Density-matrix bounds for H₂CNSH as the C–N bond stretches, (6e, 6o)

The model geometry is planar Cs, with these bond lengths in Å: C–N 1.27; N–S 1.70; C–H1 1.10; C–H2 1.09; S–H3 1.34. Angles: S–N–C 118°, H1–C–N 125°, H2–C–N 117°, H3–S–N 95°. Dihedrals: S–N–C–H1 0°, H3–S–N–C 180°. From there C–N is set to r = 1.1, 1.27, 1.5, 1.8, 2.2, 2.5 and 3.2 Å, the pieces moving rigidly. At each point H is the Coulomb Hamiltonian of 6 electrons in the 6 natural orbitals of a ¹A′ CASSCF/cc-pVDZ solution, with 13 inner orbitals (11 a′, 2 a″) kept full. This finite model is defined by its integrals in double precision, and its lower bounds say nothing about the continuum.

Orbitals at 1.27 Å (Cs labels; main atomic weights):
1 (a′): σ(C–N, C–H2); N 2p 31%, C 2s 26%, H2 1s 20%
2 (a′): σ(C–N, C–H2); C 2p 49%, H2 1s 23%
3 (a″): π(C–N); N 2p 52%, C 2p 46%
4 (a″): π*(C–N); C 2p 53%, N 2p 44%
5 (a′): σ*(C–N, C–H2); C 2s 38%, H2 1s 17%, N 2p 16%
6 (a′): σ*(C–N, C–H2); C 2p 43%, H2 1s 36%

E(r) is H's lowest singlet eigenvalue, in millihartree (mEh) from −491.550 hartree. The correlation energy will mean its depth below the restricted Hartree–Fock solution of H that is reached from Φ, the closed-shell determinant of these orbitals with most weight in that state. How do the lower bounds hold up along this path, and do MP2 or coupled cluster fall below them?

Energy bounds are rounded outwards (lower ones down, upper ones up), and MP2, CCSD and CCSD(T) energies towards E. The bounds' gaps, and the percentages that follow, come from the printed numbers.

⟨H⟩ is linear in the one- and two-electron density matrices (the moments), so its minimum under conditions that every state obeys is a lower bound, here certified in interval arithmetic. The minimizing moments are called the optimum. With annihilators a, occupations n = a†a and their total N, ⟨B†B⟩ ≥ 0 for any linear combination B of monomials aa (D), a†a† (Q) or a†a (G). For aaa (T1) or a†aa (T2), the three-electron terms cancel in ⟨B†B + BB†⟩ ≥ 0. The moments are spin-invariant, and obey the sum rules ⟨X(N − 6)⟩ = ⟨XS_z⟩ = 0 for X = 1 or a†a.

Full CI gives the trial state Ψ (¹A′), which is numerically exact, so the gaps below are the lower bounds' own slack.
r | natural occupations | weight of Φ | correlation energy | E ≤
1.1 Å | 1.99 1.98 1.96 0.04 0.02 0.01 | 0.96 | 67.8 | −19.497
1.27 Å | 1.98 1.98 1.93 0.07 0.02 0.02 | 0.94 | 85.0 | −85.378
1.5 Å | 1.98 1.96 1.86 0.14 0.04 0.02 | 0.90 | 114 | −51.811
1.8 Å | 1.98 1.91 1.70 0.30 0.09 0.02 | 0.80 | 161 | 30.235
2.2 Å | 1.98 1.71 1.37 0.63 0.29 0.02 | 0.58 | 202 | 101.621
2.5 Å | 1.98 1.46 1.17 0.83 0.54 0.02 | 0.40 | 195 | 120.533
3.2 Å | 1.98 1.15 1.03 0.97 0.85 0.02 | 0.24 | 196 | 127.954

Lower bounds, with each gap as a share of the correlation energy:
r | DQ | DQG | DQG+T1 | DQG+T1+T2
1.1 Å | −179.7 (236%) | −23.63 (6.1%) | −20.164 (0.98%) | −19.571 (0.11%)
1.27 Å | −297 (249%) | −90.61 (6.2%) | −86.487 (1.3%) | −85.538 (0.19%)
1.5 Å | −348 (260%) | −59.28 (6.6%) | −53.88 (1.8%) | −52.235 (0.37%)
1.8 Å | −405 (270%) | 18.99 (7.0%) | 26.87 (2.1%) | 29.193 (0.65%)
2.2 Å | −508 (302%) | 91.75 (4.9%) | 98.66 (1.5%) | 100.507 (0.55%)
2.5 Å | −575 (357%) | 112.73 (4.0%) | 119.045 (0.76%) | 120.067 (0.24%)
3.2 Å | −678 (411%) | 125.04 (1.5%) | 127.602 (0.18%) | 127.920 (0.017%)
mean seconds | 0.05 | 0.08 | 0.1 | 0.6

Next is the DQG optimum, uncertified. An eigenvalue is the least value of a condition's mean square over B with coefficients of norm 1 (– if above −10⁻⁵).
r | DQG gap | largest difference from Ψ's occupations | T1 eigenvalue | T2 eigenvalue | gap closed by T1
1.1 Å | 4.133 | 0.0042 | −0.0026 | −0.0042 | 84%
1.27 Å | 5.232 | 0.0074 | −0.0037 | −0.0054 | 79%
1.5 Å | 7.469 | 0.013 | −0.0063 | −0.0096 | 72%
1.8 Å | 11.245 | 0.011 | −0.013 | −0.022 | 70%
2.2 Å | 9.871 | 0.030 | −0.024 | −0.040 | 70%
2.5 Å | 7.803 | 0.043 | −0.047 | −0.077 | 81%
3.2 Å | 2.914 | 0.046 | −0.062 | −0.10 | 88%

At 1.27 Å, Ψ has the leading weights |222000⟩ 0.945, |220200⟩ 0.030, |121110⟩ 0.0052 (digits are occupations of that point's natural orbitals, in order). The DQG optimum violates T2, for example on orbitals 1, 2 [σ(C–N, C–H2)], 4 [π*(C–N)] and 5, 6 [σ*(C–N, C–H2)]. Take B₁ = a†₄↓a₆↑a₁↑ and B₂ = a†₄↓a₅↑a₂↑ (braces are anticommutators).
rounded mean of | Ψ | DQG
{B₁†, B₁} = n₁↑(1−n₄↓)n₆↑ + (1−n₁↑)n₄↓(1−n₆↑) = n₄↓ − n₁↑n₄↓ + n₁↑n₆↑ − n₄↓n₆↑ | 0.0071 | 0.0086
{B₂†, B₂} = n₂↑(1−n₄↓)n₅↑ + (1−n₂↑)n₄↓(1−n₅↑) | 0.0054 | 0.0027
{B₁†, B₂} = [(1−n₄↓) + n₄↓]a†₁↑a†₆↑a₅↑a₂↑ = a†₁↑a†₆↑a₅↑a₂↑ | −0.0057 | −0.0061
In the last column the cross term's size exceeds the Cauchy–Schwarz limit √(0.0086×0.0027) = 0.0048. For B = B₁ + 2B₂, ⟨B†B + BB†⟩ = 0.0086 + 4×0.0027 − 4×0.0061 = −0.0050, against 0.0059 in Ψ. Alone, this 2×2 block gives E ≥ −90.51, closing 1.9% of the gap.

That optimum also violates T1, for example on orbitals 1 [σ(C–N, C–H2)], 3 [π(C–N)] and 4 [π*(C–N)]. Take B₁ = a₃↑a₁↓a₁↑ and B₂ = a₄↓a₄↑a₃↑.
rounded mean of | Ψ | DQG
{B₁†, B₁} = n₁↑n₁↓n₃↑ + (1−n₁↑)(1−n₁↓)(1−n₃↑) = 1 − n₁↑ − n₁↓ − n₃↑ + n₁↑n₁↓ + n₁↑n₃↑ + n₁↓n₃↑ | 0.9522 | 0.9515
{B₂†, B₂} = n₃↑n₄↑n₄↓ + (1−n₃↑)(1−n₄↑)(1−n₄↓) | 0.0006 | −0.0002
{B₁†, B₂} = [n₃↑ + (1−n₃↑)]a†₁↑a†₁↓a₄↓a₄↑ = a†₁↑a†₁↓a₄↓a₄↑ | −0.0140 | −0.0241
The last column's −0.0002 for B₂ is already impossible, and the cross term makes it worse. For B = B₁ + 23B₂, ⟨B†B + BB†⟩ = 0.9515 − 529×0.0002 − 46×0.0241 = −0.2629, against 0.6256 in Ψ. Alone, this 2×2 block gives E ≥ −90.57, closing 0.8% of the gap.

At 1.8 Å, where the DQG gap is largest in mEh, Ψ has the leading weights |222000⟩ 0.805, |220200⟩ 0.124, |211110⟩ 0.030. The DQG optimum violates T2, for example on orbitals 2 [σ(C–N)], 3 [π(C–N)], 4 [π*(C–N)] and 5 [σ*(C–N)]. Take B₁ = a†₂↓a₃↓a₃↑ and B₂ = a†₅↓a₄↑a₃↓.
rounded mean of | Ψ | DQG
{B₁†, B₁} = (1−n₂↓)n₃↑n₃↓ + n₂↓(1−n₃↑)(1−n₃↓) = n₂↓ − n₂↓n₃↑ − n₂↓n₃↓ + n₃↑n₃↓ | 0.146 | 0.159
{B₂†, B₂} = n₃↓n₄↑(1−n₅↓) + (1−n₃↓)(1−n₄↑)n₅↓ | 0.004 | −0.001
{B₁†, B₂} = −[n₃↓ + (1−n₃↓)]a†₃↑a†₅↓a₄↑a₂↓ = −a†₃↑a†₅↓a₄↑a₂↓ | −0.014 | −0.025
The last column's −0.001 for B₂ is already impossible, and the cross term makes it worse. For B = B₁ + 4B₂, ⟨B†B + BB†⟩ = 0.159 − 16×0.001 − 8×0.025 = −0.057, against 0.098 in Ψ. Alone, this 2×2 block gives E ≥ 19.49, closing 4.4% of the gap.

That optimum also violates T1, for example on orbitals 2 [σ(C–N)], 3 [π(C–N)], 4 [π*(C–N)] and 5 [σ*(C–N)]. Take B₁ = a₅↑a₃↓a₃↑ and B₂ = a₄↓a₃↑a₂↑.
rounded mean of | Ψ | DQG
{B₁†, B₁} = n₃↑n₃↓n₅↑ + (1−n₃↑)(1−n₃↓)(1−n₅↑) = 1 − n₃↑ − n₃↓ − n₅↑ + n₃↑n₃↓ + n₃↑n₅↑ + n₃↓n₅↑ | 0.145 | 0.157
{B₂†, B₂} = n₂↑n₃↑n₄↓ + (1−n₂↑)(1−n₃↑)(1−n₄↓) | 0.002 | −0.001
{B₁†, B₂} = −[n₃↑ + (1−n₃↑)]a†₃↓a†₅↑a₄↓a₂↑ = −a†₃↓a†₅↑a₄↓a₂↑ | −0.014 | −0.025
The last column's −0.001 for B₂ is already impossible, and the cross term makes it worse. For B = B₁ + 4B₂, ⟨B†B + BB†⟩ = 0.157 − 16×0.001 − 8×0.025 = −0.059, against 0.065 in Ψ. Alone, this 2×2 block gives E ≥ 19.34, closing 3.1% of the gap.

At 3.2 Å, Ψ has the leading weights |211110⟩ 0.236, |222000⟩ 0.235, |220200⟩ 0.214. The DQG optimum violates T1, for example on orbitals 2 [σ(C–N)], 3 [π(C–N)], 4 [π*(C–N)] and 5 [σ*(C–N)]. Take B₁ = a₅↑a₃↓a₃↑ and B₂ = a₄↑a₃↑a₂↓.
rounded mean of | Ψ | DQG
{B₁†, B₁} = n₃↑n₃↓n₅↑ + (1−n₃↑)(1−n₃↓)(1−n₅↑) = 1 − n₃↑ − n₃↓ − n₅↑ + n₃↑n₃↓ + n₃↑n₅↑ + n₃↓n₅↑ | 0.375 | 0.482
{B₂†, B₂} = n₂↓n₃↑n₄↑ + (1−n₂↓)(1−n₃↑)(1−n₄↑) | 0.159 | 0.016
{B₁†, B₂} = −[n₃↑ + (1−n₃↑)]a†₃↓a†₅↑a₄↑a₂↓ = −a†₃↓a†₅↑a₄↑a₂↓ | −0.243 | −0.172
In the last column the cross term's size exceeds the Cauchy–Schwarz limit √(0.482×0.016) = 0.088. For B = B₁ + 2B₂, ⟨B†B + BB†⟩ = 0.482 + 4×0.016 − 4×0.172 = −0.142, against 0.039 in Ψ. Alone, this 2×2 block gives E ≥ 125.23, closing 6.5% of the gap.

MP2, CCSD (iterated from the CISD amplitudes) and CCSD(T) are floating-point values for the same H, on the restricted Hartree–Fock solution that Φ relaxes to. A value below a lower bound is marked with the first rung that shows it. A – means that the method was not run, the reference being too poor, or did not converge. Unmarked values lie above E.
r | HOMO–LUMO gap (hartree) | MP2 | CCSD | CCSD(T)
1.1 Å | 0.91 | −3.9 | −19.344 | −19.400
1.27 Å | 0.72 | −66.4 | −85.01 | −85.11
1.5 Å | 0.54 | −28.5 | −50.70 | −50.91
1.8 Å | 0.39 | 56.0 | 33.6 | 33.0
2.2 Å | 0.36 | 269.0 | 119.6 | 2.8 < DQG
2.5 Å | 0.41 | 296.6 | – | –
3.2 Å | 0.44 | 308.2 | – | –
CCSD(T) is below this H's exact energy at 2.2 Å, by at least 100.507 − 2.8 = 97.707 mEh (48% of the correlation energy).

One point's lower bound and another's upper bound enclose E(3.2 Å) − E(1.27 Å), which the trial energies put at 213.332.
conditions | at least | at most | width over that
DQG | 125.04 − (−85.378) = 210.418 | 127.954 − (−90.61) = 218.564 | 3.8%
DQG+T1 | 127.602 − (−85.378) = 212.98 | 127.954 − (−86.487) = 214.441 | 0.68%
DQG+T1+T2 | 127.920 − (−85.378) = 213.298 | 127.954 − (−85.538) = 213.492 | 0.091%
DQG proves that 1.27 Å is the lowest of these points in this orbital space, whereas DQ cannot rule out 1.1 Å, 1.5 Å, 1.8 Å, 2.2 Å, 2.5 Å or 3.2 Å.